The three lowest S° levels of three bosons on a centre of charge 18, by Lehmann's method

Three identical spinless bosons of unit mass and charge −1 move around a fixed charge Z = 18. In the continuum and in atomic units, H = Σᵢ(pᵢ²/2 − 18/rᵢ) + Σᵢ<ⱼ 1/rᵢⱼ. The sector S° has L = 0 and odd parity, with multiplets at E₁ ≤ E₂ ≤ …. Enclose E₁, E₂ and E₃.

Bounds and ranges are rounded outwards (lower ends down, upper ends up), with c and η rounded up. Gaps and the last table's ranges come from the printed numbers.

For a large nuclear charge Z, first-order perturbation theory gives:
order as Z → ∞ | configuration | energy | at Z = 18
1 | 94.5% 2p3p4p and 5.5% 2p3d4d | −(61/288)Z² + 0.1716Z | −65.54
2 | 94.5% 2p3d4d and 5.5% 2p3p4p | −(61/288)Z² + 0.1996Z | −65.03
3 | 96.5% 2p3p5p and 3.5% 2p3d5d | −(361/1800)Z² + 0.1447Z | −62.38
4 | 96.5% 2p3d5d and 3.5% 2p3p5p | −(361/1800)Z² + 0.1649Z | −62.01

Lehmann's method needs a proved count of the S° levels below some ρ. Bazley's inequality 1/r₁₂ ≥ P(P r₁₂ P)⁻¹P gives solvable Hamiltonians below H, where P projects on pairs from a set of hydrogenic and compact Slater-type orbitals. All omitted orbitals of each l are lowered to the first of them (marked ≥) and feel no repulsion, so the lowest state that uses one is infinitely degenerate, and caps every bound.
orbitals | states | cap (core + omitted orbitals) | E₁ ≥ | E₂ ≥ | E₃ ≥ | E₄ ≥
no repulsion | – | – | −68.625 | −68.625 | −64.98 | −64.98
2p–5p, 3d–5d | 16 | Pᵉ + ≥6p at −61.633 | −65.759 | −65.344 | −62.606 | −62.311
2p–8p, 3d–8d | 140 | 2p + ≥4f, ≥4f at −60.750 | −65.722 | −65.307 | −62.544 | −62.243
2p–9p, 3d–9d + 9 compact | 597 | 2p + ≥4f, ≥4f at −60.750 | −65.613 | −65.190 | −62.444 | −62.133
2p–9p, 3d–9d, 4f–5f + 25 compact | 2190 | Pᵉ + ≥10p at −58.680 | −65.605 | −65.136 | −62.436 | −62.098

From above, 500 Gaussians exp(−Σ aᵢⱼ rᵢ·rⱼ) times u·(v × w), with u, v and w linear in the rᵢ, projected on S°, give E₁ ≤ −65.6038396, E₂ ≤ −65.130978 and E₃ ≤ −62.43506. E₁ and E₂ are at least 0.46 apart; E₂ and E₃ are at least 2.6 apart; E₃ and E₄ are at least 0.33 apart. So exactly three levels lie below ρ = −62.098.

If (H − x)(H − ρ)/(H + c) is negative on a j-dimensional trial space, with H + c > 0, at least j levels lie between x and ρ. For normalized Ritz vectors ψᵢ with values Uᵢ, the inverse is needed only on Rᵢ = (H − Uᵢ)ψᵢ, and only from above (Goerisch). Split H into kinetic and potential energy, T + V. In this sector H ≥ −65.605, so a dilation gives 0.81T + V ≥ −65.605/0.81. Hence H + c ≥ 0.19(T + 40) for c = 88.6 ≥ 0.19 × 40 + 65.605/0.81. Heat kernels then give a matrix η ≥ ⟨Rᵢ,(T + 40)⁻¹Rⱼ⟩. As (ρ + c)/0.19 ≤ 140, level i loses about 140ηᵢᵢ/(ρ − Uᵢ) while that is well below the spacings. Otherwise a higher vector's loss can drag down the levels beneath it. The proved bounds solve the whole 3×3 problem, in ball arithmetic.
20 Gaussians (1.6 s):
  U₁ = −65.575, ‖R₁‖² = 40.5, η₁₁ = 0.0194, proved E₁ ≥ −70.58
  U₂ = −65.049, ‖R₂‖² = 41.3, η₂₂ = 0.0406, proved E₂ ≥ −66.89
  U₃ = −62.391, ‖R₃‖² = 40.1, η₃₃ = 0.0251, proved E₃ ≥ −66.26
60 Gaussians (4.7 s):
  U₁ = −65.6024, ‖R₁‖² = 4.42, loss ≈ 140 × 0.00120/3.50 = 0.048, proved E₁ ≥ −65.6512
  U₂ = −65.127, ‖R₂‖² = 5.86, loss ≈ 140 × 0.00313/3.03 = 0.14, proved E₂ ≥ −65.270
  U₃ = −62.432, ‖R₃‖² = 4.80, loss ≈ 140 × 0.00221/0.334 = 0.93, proved E₃ ≥ −63.321
200 Gaussians (23 s):
  U₁ = −65.60380, ‖R₁‖² = 0.164, loss ≈ 140 × 2.89×10⁻⁵/3.51 = 0.0012, proved E₁ ≥ −65.60496
  U₂ = −65.13088, ‖R₂‖² = 0.411, loss ≈ 140 × 9.02×10⁻⁵/3.03 = 0.0042, proved E₂ ≥ −65.13504
  U₃ = −62.4350, ‖R₃‖² = 0.439, loss ≈ 140 × 5.14×10⁻⁵/0.337 = 0.021, proved E₃ ≥ −62.4563
500 Gaussians (150 s):
  U₁ = −65.6038396, ‖R₁‖² = 0.0295, loss ≈ 140 × 1.77×10⁻⁶/3.51 = 7.1×10⁻⁵, proved E₁ ≥ −65.6039099
  U₂ = −65.130978, ‖R₂‖² = 0.0362, loss ≈ 140 × 5.63×10⁻⁶/3.03 = 2.6×10⁻⁴, proved E₂ ≥ −65.131237
  U₃ = −62.43506, ‖R₃‖² = 0.0337, loss ≈ 140 × 3.34×10⁻⁶/0.337 = 0.0014, proved E₃ ≥ −62.43645

Lower bounds with 500 Gaussians, and gaps relative to binding energies of about 8.54, 8.07 and 5.38:
method | E₁ | E₂ | E₃
comparison Hamiltonian | −65.605 (0.014%) | −65.136 (0.062%) | −62.436 (0.017%)
Lehmann without the weight 1/(H + c) | −65.61225 (0.098%) | −65.1429 (0.15%) | −62.5350 (1.9%)
one vector, ρ = the next comparison level | −65.604282 (0.0052%) | −65.131267 (0.0036%) | −62.43645 (0.026%)
one vector, ρ = the bound just proved for the level above | −65.604278 (0.0051%) | −65.131267 (0.0036%) | −62.43645 (0.026%)
all three vectors together | −65.6039099 (0.00082%) | −65.131237 (0.0032%) | −62.43645 (0.026%)
For E₁, moving ρ from −65.136 to −62.098 by including the higher vectors narrows the gap by a factor of 6.3.

Only a core of unnatural parity couples with a free boson to S°. The S° continuum starts at the lowest Pᵉ level of two bosons, which a separate calculation puts in [−57.059058, −57.059056]. The best enclosures follow, with each binding energy also written as 128/ν². The last two columns are the trial states', and uncertified.
i | Eᵢ | Eᵢ − E₁ | binding | ν | ⟨Σrᵢ⟩ | repulsion
1 | [−65.6039099, −65.6038396] | 0 | [8.544781, 8.544854] | [3.870371, 3.870389] | 2.34 | 2.953
2 | [−65.131237, −65.130978] | [0.47260, 0.47294] | [8.07192, 8.07219] | [3.982073, 3.982141] | 2.17 | 3.393
3 | [−62.436, −62.43506] | [3.1678, 3.1689] | [5.37600, 5.37695] | [4.87906, 4.87951] | 3.17 | 2.485